A trapped atom with Weyl spin–orbit coupling

A spin-½ particle in three continuum dimensions has H = ½p² + ½r² + ½σ·p + ½σ·L, with Pauli matrices σ and ħ = m = 1. Enclose E, the lowest level of total angular momentum J = 3/2.

Bounds, including intermediate ones, are rounded outwards (lower ones down, upper ones up). Relative gaps and percentages come from the printed numbers.

The oscillator states (n, ℓ) in this sector have ℓ = 1 or 2, and energy 2n + ℓ + 3/2. On them σ·L = 1 and −3. The term in σ·p joins (n, 1) to (n, 2), with the squared element 0.25(n + 5/2), and (n, 2) to (n + 1, 1), with 0.25(n + 1). The sector is a chain with energies aᵢ and bonds bᵢ from i to i + 1:
i | n, ℓ | aᵢ | bᵢ²
0 | 0, 1 | 3 | 0.625
1 | 0, 2 | 2 | 0.25
2 | 1, 1 | 5 | 0.875
3 | 1, 2 | 4 | 0.5
4 | 2, 1 | 7 | 1.125
5 | 2, 2 | 6 | 0.75
6 | 3, 1 | 9 | 1.375
7 | 3, 2 | 8 | 1

Cutting the chain gives upper bounds. For lower bounds, Cauchy–Schwarz trades each bond b of the tail for shifts −w and −b²/w of its two sites. If the tail then stays above ε, there are at most as many levels below ε as negative pivots dᵢ = aᵢ − ε − bᵢ²/dᵢ₊₁.

Keep 3 sites, with w alternating between 0.37 and 0.13 from b₂ on. Site 3 becomes 4 − 0.13 − 0.875/0.37 ≥ 1.5051, and site 4 becomes 7 − 0.37 − 0.5/0.13 ≥ 2.7838. Every two sites these rise by 1.3 and 0.077. At ε = 1.5026:
  d₂ = 3.4974 − 0.37 ≈ 3.1274
  d₁ = 0.4974 − 0.25/3.1274 ≈ 0.4174614
  d₀ = 1.4974 − 0.625/0.4174614 ≈ 0.00026
With no negative pivots, E ≥ 1.5026. The plain cut at ε = 1.5092 has
  d₂ = 3.4908
  d₁ = 0.4908 − 0.25/3.4908 ≈ 0.4191832
  d₀ = 1.4908 − 0.625/0.4191832 ≈ −0.00019
With one negative pivot, E ≤ 1.5092.

Keep 6 sites, with w alternating between 0.13 and 0.22 from b₅ on. Site 6 becomes 9 − 0.22 − 0.75/0.13 ≥ 3.01076923, and site 7 becomes 8 − 0.13 − 1.375/0.22 ≥ 1.62000000. Every two sites these rise by 0.077 and 0.86. At ε = 1.50276596:
  d₅ = 4.49723404 − 0.13 ≈ 4.367234
  d₄ = 5.49723404 − 1.125/4.367234 ≈ 5.23963392
  d₃ = 2.49723404 − 0.5/5.23963392 ≈ 2.401807526
  d₂ = 3.49723404 − 0.875/2.401807526 ≈ 3.1329250808
  d₁ = 0.49723404 − 0.25/3.1329250808 ≈ 0.41743640886
  d₀ = 1.49723404 − 0.625/0.41743640886 ≈ 0.0000000021
With no negative pivots, E ≥ 1.50276596. The plain cut at ε = 1.50276637 has
  d₅ = 4.49723363
  d₄ = 5.49723363 − 1.125/4.4972 ≈ 5.24708
  d₃ = 2.49723363 − 0.5/5.24708 ≈ 2.4019425
  d₂ = 3.49723363 − 0.875/2.4019425 ≈ 3.1329451
  d₁ = 0.49723363 − 0.25/3.1329451 ≈ 0.41743651
  d₀ = 1.49723363 − 0.625/0.41743651 ≈ −0.000000045
With one negative pivot, E ≤ 1.50276637.

In exact arithmetic, with gaps relative to the oscillator energy 1:
sites | first w | lower | upper | relative gap | seconds
1 | 1.6 | 1.3 | 3.1 | 1.8 | 0.02
2 | 0.13 | 1.46 | 1.57 | 0.11 | 0.04
3 | 0.37 | 1.5026 | 1.5092 | 0.0066 | 0.04
4 | 0.13 | 1.50266 | 1.50304 | 3.8e-4 | 0.04
5 | 0.26 | 1.502765 | 1.502780 | 1.5e-5 | 0.03
6 | 0.13 | 1.50276596 | 1.50276637 | 4.1e-7 | 0.04
8 | 0.13 | 1.50276604553 | 1.50276604574 | 2.1e-10 | 0.03

The eigenstate's weights on sites 0 to 5 are about 0.21312, 0.76440, 0.01947, 0.00295, 5.4e-5 and 3.1e-6 (uncertified). Second-order perturbation theory from site 1 gives 2 − 0.625/1 − 0.25/3 ≈ 1.292, which is below the best lower bound by 21% of 1.

The lowest level at four values of J:
J | without σ·p | lower | upper
1/2 | 1.5 | 0.83383 | 0.83384
3/2 | 2 | 1.50276 | 1.50277
5/2 | 2.5 | 2.07568 | 2.07569
7/2 | 3 | 2.61541 | 2.61542
Of these, J = 1/2 is the lowest.